Three electrons in a lattice of five wells, in one dimension

Three electrons (ħ = m = 1) move in the continuum between hard walls at x = ±5, in the potential v(x) = −cos(πx). They have the softened Coulomb repulsion w(r) = 1/√(r² + 0.25). E is the lowest doublet, and E′ the lowest quartet.

Bounds, including those on w, one-electron levels and Onsager's cost, are rounded outwards (lower ones down, upper ones up). Gaps come from the printed numbers.

The lowest one-electron levels are:
orbital | free wavenumber | energy to first order in v | certified at least
1 | (1/10)π | 0.049 + 0 | −0.055
2 | (1/5)π | 0.197 + 0 | 0.080
3 | (3/10)π | 0.444 + 0 | 0.294
4 | (2/5)π | 0.790 + 0 | 0.554
5 | (1/2)π | 1.234 − 0.500 | 0.709
Dropping w gives E ≥ −2 × 0.055 + 0.080 = −0.030, and w ≥ w(10) ≥ 0.099 for each of three pairs raises that to 0.267.

Onsager: w is positive definite, so the three electrons with countercharges 0.6, 0.7 and 0.6 at −3.5, 0 and 3.5 have energy ≥ 0, self-terms included. In place of their repulsion, v gains 0.6w(|x + 3.5|) + 0.7w(|x|) + 0.6w(|x − 3.5|), at a cost of ½(3 + 0.6² + 0.7² + 0.6²)w(0) + 0.84w(3.5) + 0.36w(7) ≤ 4.499. The new levels give E ≥ 2 × 0.980 + 1.035 − 4.499 = −1.504, worse than dropping w.

A preliminary trial state gives E ≤ 1.2. Bazley's inequality w ≥ P[P(w + c)⁻¹P]⁻¹P − c holds for any projection P and shift c > 0. If P keeps the orbital products with energy under the cutoff 1.2 + 3c, all others stay at or above 1.2, and a finite matrix gives the bound. Projected singly, the pairs in the orbitals (1,1,2), even or odd under exchange, would trade means for harmonic means:
pair | number | ⟨w⟩ | 1/⟨1/(w + 0.5)⟩ − 0.5
(1,1) even | 1 | 0.741 | 0.567
(1,2) odd | 1.5 | 0.594 − 0.282 ≈ 0.312 | 0.286
(1,2) even | 0.5 | 0.594 + 0.282 ≈ 0.876 | 0.691
First order is about −0.030 + 0.741 + 1.5 × 0.312 + 0.5 × 0.876 ≈ 1.617. The cutoff 2.7 keeps 59 doublets and gives 1.187. The best trial state's main configurations in the first eight orbitals have these uncertified weights.
orbitals | energy | in that matrix's lowest state | in the best trial state
(1,1,2) | −2 × 0.055 + 0.080 = −0.030 | 0.5245 | 0.5161
(1,2,3) | −0.055 + 0.080 + 0.294 = 0.319 | 0.1951 | 0.1950
(1,1,4) | −2 × 0.055 + 0.554 = 0.444 | 0.0966 | 0.0975
(2,3,3) | 0.080 + 2 × 0.294 = 0.668 | 0.0672 | 0.0698
(1,3,4) | −0.055 + 0.294 + 0.554 = 0.793 | 0.0407 | 0.0417
(1,2,5) | −0.055 + 0.080 + 0.709 = 0.734 | 0.0371 | 0.0383
(3,3,4) | 2 × 0.294 + 0.554 = 1.142 | 0.0112 | 0.0121
all others | – | 0.0276 | 0.0295

Rayleigh–Ritz gives upper bounds, and gaps are relative to w's effect, 1.22.
c | cutoff | states | lower | upper | gap | time
0.5 | 2.7 | 59 | 1.1870 | 1.1937 | 0.55% | 50 ms
1.5 | 5.7 | 182 | 1.19100 | 1.19193 | 0.076% | 70 ms
3 | 10.2 | 449 | 1.19153 | 1.19172 | 0.016% | 0.17 s
7 | 22.2 | 1493 | 1.191654 | 1.191673 | 0.0016% | 1.9 s
At the fixed cutoff 10.2, c = 0.15 gives 1.19106, c = 1.5 gives 1.19142, c = 3 gives 1.19153 and c = 3.3 gives only the omitted states' 10.2 − 3 × 3.3 = 0.3. Altogether 1.191654 ≤ E ≤ 1.191673.

The same method encloses the other state.
state | bound without w | main orbitals and weight | lower | upper | minus E
lowest quartet | 0.319 | (1,2,3), 85% | 1.2466812 | 1.2466838 | [0.0550082, 0.0550298]

Other repulsions give:
w | E | E′ − E
0.1/√(r² + 0.25) | [0.13058, 0.13063] | [0.29083, 0.29089]
0.25/√(r² + 0.25) | [0.34850, 0.34865] | [0.22042, 0.22058]
0.5/√(r² + 0.25) | [0.66724, 0.66751] | [0.13758, 0.13786]
1.5/√(r² + 0.25) | [1.63395, 1.63405] | [0.02397, 0.02408]